52 particles with the image-screened repulsion 1/r − 1/√(r² + 1) in a periodic 2D cell

52 identical classical particles lie in a periodic cell of area 52, which is a 60° rhombus. They and their images interact by v(r) = 1/r − 1/√(r² + 1). Enclose e₀, the least value of the energy per particle e.

Bounds, including the one on the difference from the infinite crystal, are rounded outwards (lower ones down, upper ones up). Gaps come from the printed bounds.

The edges are 7.749, 7.749, and the wave exp(2πik·x) with indices (n₁ n₂) has k² = q/45.033, where q = n₁² + n₂² − n₁n₂. Take Ewald's split v = s + w with s = ∫ exp(−τr²) (1 − exp(−τ)) dτ/√(πτ) over τ > π, and let a hat denote the Fourier transform. Then e = b + ½ Σ s(r) + ½ Σ m ŵ(k). The first sum is over a particle's partners and images, averaged over particles, and the second over k ≠ 0, with m = |Σ exp(2πik·x)|²/2704. The constant is b = [ŵ(0) − w(0)]/2 = 1.640419628. Both sums are nonnegative, so e₀ ≥ 1.6404.

A Bravais lattice fits if its reciprocal basis has integer indices with determinant ±52. The best found are:
basis | q | first three r (partners) | ½ Σ s | ½ Σ m ŵ | e, at most
(2 8) (8 6) | 52, 52 | 1.075 (6), 1.861 (6), 2.149 (6) | 0.01926424 | 0.01811435 | 1.67779822
(4 −4) (5 8) | 48, 49 | 1.032 (2), 1.043 (2), 1.164 (2) | 0.02046 | 0.01920 | 1.68008
(1 7) (8 4) | 43, 48 | 0.977 (2), 1.032 (2), 1.324 (2) | 0.02421 | 0.02260 | 1.68723
(5 −2) (6 8) | 39, 52 | 0.931 (2), 1.075 (2), 1.422 (4) | 0.0276 | 0.0256 | 1.6937
None of 304 numerical descents beats the first.

Following Delsarte and Yudin, move a function g(x) = Σ g_k cos(2πk·x)/52 from the first sum to the second. Both stay nonnegative if g lies below s summed over images and g_k ≥ −ŵ(k), and the bound rises by [g₀ − g(0)]/2. Linear programs find g, and Taylor bounds on boxes prove the inequality. Gaps are relative to the 0.0374 between b and the upper bound. Unused waves have g_k = 0, so their ½ Σ m ŵ is dropped, which is listed for the best trial on the same scale. The relaxed (dual) optimum can give an unused wave an impossible m ≤ −0.002, and the first with k² < 5.5 is named.
q up to | waves | lower bound | gap | dropped | violated | seconds
13 | 54 | 1.6438 | 91% | 48% | m(4 4) = −0.37 | 0.2
28 | 108 | 1.6547 | 62% | 48% | m(6 5) = −0.30 | 0.3
49 | 186 | 1.6592 | 50% | 48% | m(9 6) = −0.0036 | 0.2
100 | 366 | 1.677675 | 0.33% | under 0.1% | m(11 9) = −0.14 | 0.7 (second of two passes)
151 | 558 | 1.67779326 | 0.013% | under 0.1% | – | 0.7 (second of two passes)
225 | 822 | 1.67779803 | 0.00051% | under 0.1% | – | 0.7 (second of two passes)
So 1.67779803 ≤ e₀ ≤ 1.67779822. The smallest gaps also reflect the solver's tolerance, which tightens from row to row.

Some waves of the best certificate, with m averaged over those related by symmetry (uncertified; 0 means zero within the solvers' tolerance):
indices | number | q | k | ŵ | ŵ + g_k | m, relaxed | m, trial
(1 1) | 6 | 1 | 0.149 | 2.13 | 2.19 | 0 | 0
(2 1) | 6 | 3 | 0.258 | 1.25 | 1.29 | 0 | 0
(2 2) | 6 | 4 | 0.298 | 1.02 | 1.05 | 0 | 0
(6 3) | 6 | 27 | 0.774 | 0.0597 | 0.0417 | 0 | 0
(6 4) | 12 | 28 | 0.789 | 0.0541 | 0.0361 | 0 | 0
(6 5) | 12 | 31 | 0.830 | 0.0404 | 0.0228 | 0 | 0
(6 6) | 6 | 36 | 0.894 | 0.0252 | 0.00966 | 0 | 0
(7 4) | 12 | 37 | 0.906 | 0.0230 | 0.00820 | 0 | 0
(7 5) | 12 | 39 | 0.931 | 0.0191 | 0.00552 | 0 | 0
(7 6) | 12 | 43 | 0.977 | 0.0133 | 0.0020 | 0 | 0
(8 4) | 6 | 48 | 1.032 | 0.00855 | 3.8×10⁻⁷ | 0 | 0
(7 7) | 6 | 49 | 1.043 | 0.00784 | 1.4×10⁻⁷ | 0 | 0
(8 5) | 12 | 49 | 1.043 | 0.00784 | 1.7×10⁻⁷ | 0 | 0
(8 6) | 12 | 52 | 1.075 | 0.00604 | 0 | 0.50 | 0.50
(8 7) | 12 | 57 | 1.125 | 0.00393 | 1.1×10⁻⁷ | 0 | 0
(9 5) | 12 | 61 | 1.164 | 0.00280 | 4.3×10⁻⁷ | 0 | 0
(9 6) | 12 | 63 | 1.183 | 0.00237 | 0.00045 | 0 | 0
(8 8) | 6 | 64 | 1.192 | 0.00218 | 0.00043 | 0 | 0
(9 7) | 12 | 67 | 1.220 | 0.00170 | 0.00089 | 0 | 0
(9 8) | 12 | 73 | 1.273 | 0.00103 | 0.0011 | 0 | 0

The infinite triangular crystal has e = 1.67779822. The trial matches that, and nothing in this cell is more than 1.9×10⁻⁷ lower.